A Delsarte–Yudin test of an extended cyclic code of length 32 and dimension 6 over GF(2) as a ground state of 1/r⁴ on S³¹

N = 64 classical particles lie on the unit sphere in ℝ³², and r is the chord between two. The energy E sums 1/r⁴ over all 2016 pairs, and E₀ is its minimum. The candidate is the sequences of length 31 over GF(2) that obey the linear recurrence with characteristic polynomial z⁶ + z⁵ + z⁴ + 1, each followed by its sum, with each symbol replaced by ±1 and the whole vector normalized.

The bounds from lower degrees are rounded down.

Words that differ in w places have the inner product 1 − (1/16)w. The code is linear, and listing it gives each word's partners as 62 at w = 16, 1 at w = 32.

With t = x·y = 1 − r²/2, a pair has f(t) = 1/(2 − 2t)². The zonal polynomials of S³¹ are P₁ = t, P₂ = (32t² − 1)/31, P₃ = (34t³ − 3t)/31, P₄ = (408t⁴ − 68t² + 1)/341, … Decimals are calculated from unrounded values, and then rounded.
t | partners n | f | P₂ | P₃ | P₄
−1 | 1 | 1/16 | 1 | −1 | 1
0 | 62 | 1/4 | −1/31 | 0 | 1/341
So E/N = ½ Σ n f = 249/32. The candidate's structure factors S_k = 1 + Σ n P_k are S₁ = 0, S₂ = 0, S₃ = 0, S₄ = 24/11, so it's a 3-design. Any configuration's S_k are sums of squares, and for h = Σ c_k P_k,
2E/N = 64c₀ − h(1) + Σ n (f − h) + Σ_(k≥1) c_k S_k.
A bound needs h ≤ f and c₁, c₂, … ≥ 0.

Equality needs h to touch f at each of the candidate's values of t, tangentially except at −1. That takes degree 2, which the design's strength covers. The divided differences of f at −1, 0, 0 are
order 0: 1/16, 1/4, 1/4
order 1: 3/16, 1/2
order 2: 5/16
Newton's products expand as
t + 1 = 1 + P₁
(t + 1)t = 1/32 + P₁ + (31/32) P₂
So h = 133/512 + (1/2) P₁ + (155/512) P₂. The slack f − h = (1/16)(t + 1)t²(7 − 5t)/(1 − t)² is nonnegative on [−1, 1).

Hence E₀/N ≥ (64c₀ − h(1))/2 = (64 × 133/512 − 17/16)/2. Both slack sums vanish exactly on the candidate, so it is a ground state, and E₀/N = 7.781250 exactly. Newton's products have no negative coefficient on P₁, P₂, …, so the proof works for every f with nonnegative derivatives: the candidate is universally optimal in Cohn and Kumar's sense.

Lower degrees give 7.63 (degree 1, contacts at −0.016).